Thermal magnetization of the spin-½ transverse-field Ising ferromagnet on the honeycomb lattice at T = 6

The infinite honeycomb lattice has sites A and B in each cell (x,y). The bonds are A–B, A–B(−1,0), A–B(0,−1) and their translates, where a bare letter means cell 0. Each site has Pauli matrices X, Y, Z, and H is the sum of −XᵢXⱼ over bonds and −2 Zᵢ over sites. Bound ⟨Z₁⟩, where spin 1 is on A, in any equilibrium state at temperature T = 6 that has all of H's symmetries.

Bounds are rounded outwards (lower ones down, upper ones up), unless marked "about". Gaps come from the printed numbers.

In equilibrium no local operator a can lower the free energy, which gives the energy–entropy balance ⟨a†[H,a]⟩/T ≥ ⟨a†a⟩ ln(⟨a†a⟩/⟨aa†⟩). The right side is convex, and so at least its tangent (1 + t)⟨a†a⟩ − c⟨aa†⟩ whenever c ≥ eᵗ.

Number the nearby sites 2 = B, 3 = B(−1,0), 4 = B(0,−1), 5 = A(1,0), 6 = A(0,1). Then [H, X₁] = −4iY₁ and [H, Z₁] = 2iY₁X₂ + 2iY₁X₃ + 2iY₁X₄, and so on. Symmetry, with complex conjugation, reduces the averages needed below to m₁ = ⟨Z₁⟩, m₂ = ⟨X₁X₂⟩, m₃ = ⟨Y₁Y₂⟩, m₄ = ⟨Z₁Z₂⟩, m₅ = ⟨X₂X₃⟩ and m₆ = ⟨Z₁X₂X₃⟩. Each inequality is scaled to whole numbers.

For a lower bound:
a = X₁X₂ + Y₁Y₂ + Z₁Z₂ has ⟨a†a⟩ = 3 − 2m₂ − 2m₃ − 2m₄, ⟨aa†⟩ = 3 − 2m₂ − 2m₃ − 2m₄ and ⟨a†[H,a]⟩ = 16m₂ − 16m₅, and with t = 0, c = 1 gives m₂ − m₅ ≥ 0.
a = X₂ + iY₂ + X₁Z₂ has ⟨a†a⟩ = 3 − 2m₁ + 2m₂, ⟨aa†⟩ = 3 + 2m₁ − 2m₂ and ⟨a†[H,a]⟩ = −4 + 10m₁ + 8m₂ − 4m₃ + 8m₅ − 4m₆, and with t = 1/8, c = 17/15 gives −77 + 742m₁ − 382m₂ − 80m₃ + 160m₅ − 80m₆ ≥ 0.
a = X₂ + iY₂ + X₁ + iY₁ has ⟨a†a⟩ = 4 − 4m₁ + 2m₂ + 2m₃, ⟨aa†⟩ = 4 + 4m₁ + 2m₂ + 2m₃ and ⟨a†[H,a]⟩ = −16 + 20m₁ + 4m₂ − 8m₃ − 4m₄ + 8m₆, and with t = −1/4, c = 11/14 gives −106 + 398m₁ + 31m₂ − 53m₃ − 28m₄ + 56m₆ ≥ 0.
a = X₂ + iY₂ − X₁ − iY₁ has ⟨a†a⟩ = 4 − 4m₁ − 2m₂ − 2m₃, ⟨aa†⟩ = 4 + 4m₁ − 2m₂ − 2m₃ and ⟨a†[H,a]⟩ = −16 + 12m₁ + 20m₂ + 8m₃ + 4m₄ − 8m₆, and with t = −1/2, c = 5/8 gives −26 + 78m₁ + 37m₂ + 13m₃ + 8m₄ − 16m₆ ≥ 0.
Stationarity, ⟨[H, X₁Y₂]⟩ = 0, gives m₁ − 2m₂ + 2m₃ + 2m₆ = 0.
Added with weights 153, 1, 2, 7, 42, these make −471 + 2126m₁ + 8m₂ − 11m₃ + 7m₅ + 4m₆ ≥ 0. As no m exceeds 1 in size, m₁ ≥ 441/2126, about 0.207.

For an upper bound:
a = X₁X₂ + Y₁Y₂ + Z₁Z₂ has ⟨a†a⟩ = 3 − 2m₂ − 2m₃ − 2m₄, ⟨aa†⟩ = 3 − 2m₂ − 2m₃ − 2m₄ and ⟨a†[H,a]⟩ = 16m₂ − 16m₅, and with t = 0, c = 1 gives m₂ − m₅ ≥ 0.
a = X₂ − iY₂ + X₁ − iY₁ has ⟨a†a⟩ = 4 + 4m₁ + 2m₂ + 2m₃, ⟨aa†⟩ = 4 − 4m₁ + 2m₂ + 2m₃ and ⟨a†[H,a]⟩ = 16 + 12m₁ + 20m₂ + 8m₃ − 4m₄ − 8m₆, and with t = 1/2, c = 5/3 gives 10 − 32m₁ + 11m₂ + 5m₃ − 2m₄ − 4m₆ ≥ 0.
a = X₂ − iY₂ − X₁Z₂ has ⟨a†a⟩ = 3 + 2m₁ + 2m₂, ⟨aa†⟩ = 3 − 2m₁ − 2m₂ and ⟨a†[H,a]⟩ = 12 + 14m₁ + 16m₂ + 4m₃ + 8m₅ + 4m₆, and with t = 1, c = 11/4 gives 51 − 86m₁ − 82m₂ + 8m₃ + 16m₅ + 8m₆ ≥ 0.
a = X₂ − iY₂ − X₁ + iY₁ has ⟨a†a⟩ = 4 + 4m₁ − 2m₂ − 2m₃, ⟨aa†⟩ = 4 − 4m₁ − 2m₂ − 2m₃ and ⟨a†[H,a]⟩ = 16 + 20m₁ + 4m₂ − 8m₃ + 4m₄ + 8m₆, and with t = 1, c = 11/4 gives 34 − 94m₁ − 5m₂ − 17m₃ + 4m₄ + 8m₆ ≥ 0.
Added with weights 31, 14, 2, 5, these make 412 − 1090m₁ − 4m₂ + m₃ − 8m₄ + m₅ ≥ 0. As no m exceeds 1 in size, m₁ ≤ 213/545, about 0.391.

Imposing this for every a on k connected sites, at 12 equally spaced t up to ±1.1, with stationarity and positive density matrices on k + 1 sites, is a semidefinite program. Gaps are relative to the last interval's midpoint, 0.310.
k | shapes of k sites | unknown averages | m₁ ≥ | m₁ ≤ | gap | time
1 | 1 | 4 | 0.171 | 0.433 | 85% | 0.06 s
2 | 1 | 12 | 0.268 | 0.343 | 24% | 0.09 s
3 | 1 | 74 | 0.283 | 0.337 | 17% | 0.7 s

At k = 3, the range is [−0.943, 0.943] without the balance inequalities, [0.283, 0.654] with only the negative t, [0.218, 0.337] with only the positive t, and [0.279, 0.340] with four t up to ±0.9. Leaving out stationarity gives [0.275, 0.341]. At other temperatures, with the t spaced to suit, it is [0.081, 0.085] at T = 24, [0.156, 0.171] at T = 12, [0.438, 0.599] at T = 3 and [0.558, 0.853] at T = 3/2.